The zero-point energy of springs on an infinite decorated chain of three sites per cell

Each site has a position x and a momentum p = −i∂/∂x. H is the sum of h over all shifts of the site numbers by multiples of 3. Enclose the ground-state energy per cell, e₀, for
  (a) 2h = p₁² + p₂² + p₃² + 3x₁² + 3x₂² + 3x₃² + (x₁ − x₂)² + 4(x₂ − x₃)² + (x₂ − x₅)² + 3(x₃ − x₆)²
  (b) 2h = p₁² + p₂² + p₃² + 3x₁² + x₂² + 3x₃² + (x₁ − x₂)² + 2(x₂ − x₃)² + 2(x₂ − x₅)² + 4(x₃ − x₆)²

Bounds are rounded outwards (lower ones down, upper ones up), and the rounded matrix W has its diagonal lowered where the proof needs it. Percentages come from the rounded numbers as printed.

(a) The potential is xᵀKx/2, with K = {K₁₁ = 4, K₁₂ = −1, K₂₂ = 10, K₂₃ = −4, K₂₅ = −1, K₃₃ = 13, K₃₆ = −3}, symmetric and periodic, with traces taken per cell. Dropping the springs gives e₀ ≥ 3√3/2 ≥ 2.5980, and a product of Gaussians gives e₀ ≤ ½Σ√Kᵢᵢ = 1 + √10/2 + √13/2 ≤ 4.3840. The exact answer is ½ tr √K, so let W be a rounded, symmetric √K. With A = ∇ + Wx and R = K − W², 2H = A†·A + ΣWᵢᵢ + xᵀRx. If R is diagonally dominant then R ⪰ 0, and ½ tr W is a lower bound. The energy of the state exp(−xᵀWx/2) exceeds that by ¼ tr(RW⁻¹), which is at most (tr R)/(4w) if W ⪰ w > 0.

Keeping only the diagonal and the bonds, take W = {W₁₁ = 1.9, W₁₂ = −0.2, W₂₂ = 2.8, W₂₃ = −0.6, W₂₅ = −0.2, W₃₃ = 3.1, W₃₆ = −0.4}.
Then R = {R₁₁ = 0.35, R₁₂ = −0.06, R₁₃ = −0.12, R₁₅ = −0.04, R₂₂ = 1.68, R₂₃ = −0.46, R₂₄ = −0.04, R₂₅ = 0.12, R₂₆ = −0.36, R₂₈ = −0.04, R₃₃ = 2.71, R₃₅ = −0.36, R₃₆ = −0.52, R₃₉ = −0.16}, whose diagonal dominates by 0.09, 0.04, 0.05. So e₀ ≥ 3.9. Gershgorin's discs give w = 1.6, and e₀ ≤ 3.9 + 4.74/(4·1.6) = 297/64 ≤ 4.6407, which does not improve on the earlier upper bound.

Take W = {W₁₁ = 1.94, W₁₂ = −0.2, W₁₃ = −0.02, W₂₂ = 3, W₂₃ = −0.62, W₂₅ = −0.18, W₂₆ = −0.06, W₃₃ = 3.36, W₃₅ = −0.06, W₃₆ = −0.44, W₃₉ = −0.04}.
Then R = {R₁₁ = 0.196, R₁₂ = −0.0244, R₁₃ = −0.018, R₁₅ = −0.0372, R₁₆ = −0.0208, R₁₉ = −0.0008, R₂₂ = 0.5036, R₂₃ = −0.1352, R₂₄ = −0.0372, R₂₅ = 0.0056, R₂₆ = −0.0052, R₂₈ = −0.036, R₂₉ = −0.062, R₂,₁₂ = −0.0024, R₃₃ = 0.928, R₃₄ = −0.0208, R₃₅ = −0.0052, R₃₆ = −0.1528, R₃₇ = −0.0008, R₃₈ = −0.062, R₃₉ = 0.0716, R₃,₁₁ = −0.0024, R₃,₁₂ = −0.0352, R₃,₁₅ = −0.0016}, whose diagonal dominates by 0.036, 0.0472, 0.07. So e₀ ≥ 4.15. Gershgorin's discs give w = 1.64, and e₀ ≤ 4.15 + 1.6276/(4·1.64) ≤ 4.3982, which does not improve on the earlier upper bound.

Hence 4.15 ≤ e₀ ≤ 4.3840, a gap of 13% of the upper bound on what the springs add (4.384 − 2.598 = 1.786). Numerically (uncertified) e₀ ≈ 4.2836, so the lower bound has 57% of the slack.

(b) Now K = {K₁₁ = 4, K₁₂ = −1, K₂₂ = 8, K₂₃ = −2, K₂₅ = −2, K₃₃ = 13, K₃₆ = −4}. Without springs, e₀ ≥ 1/2 + √3 ≥ 2.2320, and a product of Gaussians gives e₀ ≤ ½Σ√Kᵢᵢ = 1 + √2 + √13/2 ≤ 4.2170.

Keeping only the diagonal and the bonds, take W = {W₁₁ = 1.8, W₁₂ = −0.2, W₂₂ = 2.4, W₂₃ = −0.3, W₂₅ = −0.4, W₃₃ = 3.1, W₃₆ = −0.6}.
Then R = {R₁₁ = 0.72, R₁₂ = −0.16, R₁₃ = −0.06, R₁₅ = −0.08, R₂₂ = 1.79, R₂₃ = −0.35, R₂₄ = −0.08, R₂₅ = −0.08, R₂₆ = −0.3, R₂₈ = −0.16, R₃₃ = 2.58, R₃₅ = −0.3, R₃₆ = −0.28, R₃₉ = −0.36}, whose diagonal dominates by 0.34, 0.04, 0.29. So e₀ ≥ 3.65. Gershgorin's discs give w = 1.1, and e₀ ≤ 3.65 + 5.09/(4·1.1) = 423/88 ≤ 4.8069, which does not improve on the earlier upper bound.

Keeping only the entries with |i − j| ≤ 6, take W = {W₁₁ = 1.94, W₁₂ = −0.22, W₁₃ = −0.02, W₁₅ = −0.02, W₂₂ = 2.62, W₂₃ = −0.34, W₂₄ = −0.02, W₂₅ = −0.38, W₂₆ = −0.06, W₂₈ = −0.02, W₃₃ = 3.32, W₃₅ = −0.06, W₃₆ = −0.58, W₃₈ = −0.02, W₃₉ = −0.06}.
Then R = {R₁₁ = 0.1868, R₁₂ = −0.0188, R₁₃ = 0.028, R₁₄ = −0.0088, R₁₅ = 0.006, R₁₆ = −0.0316, R₁₇ = −0.0004, R₁₈ = −0.0124, R₁₉ = −0.0024, R₁,₁₁ = −0.0004, R₂₂ = 0.6736, R₂₃ = −0.1016, R₂₄ = 0.006, R₂₅ = −0.0748, R₂₆ = 0.0248, R₂₇ = −0.012, R₂₈ = −0.0504, R₂₉ = −0.0848, R₂,₁₀ = −0.0004, R₂,₁₁ = −0.0164, R₂,₁₂ = −0.0048, R₂,₁₄ = −0.0004, R₃₃ = 1.174, R₃₄ = −0.032, R₃₅ = 0.0056, R₃₆ = −0.2604, R₃₇ = −0.0068, R₃₈ = 0.034, R₃₉ = 0.0516, R₃,₁₀ = −0.0004, R₃,₁₁ = −0.024, R₃,₁₂ = −0.0708, R₃,₁₄ = −0.0016, R₃,₁₅ = −0.0036}, whose diagonal dominates by 0.0112, 0.0524, 0.0188. So e₀ ≥ 3.94. Gershgorin's discs give w = 1.08, and e₀ ≤ 3.94 + 2.0344/(4·1.08) ≤ 4.4110, which does not improve on the earlier upper bound.

Hence 3.94 ≤ e₀ ≤ 4.2170, a gap of 14% of the upper bound on what the springs add (4.217 − 2.232 = 1.985). Numerically e₀ ≈ 4.1127, so the lower bound has 62% of the slack.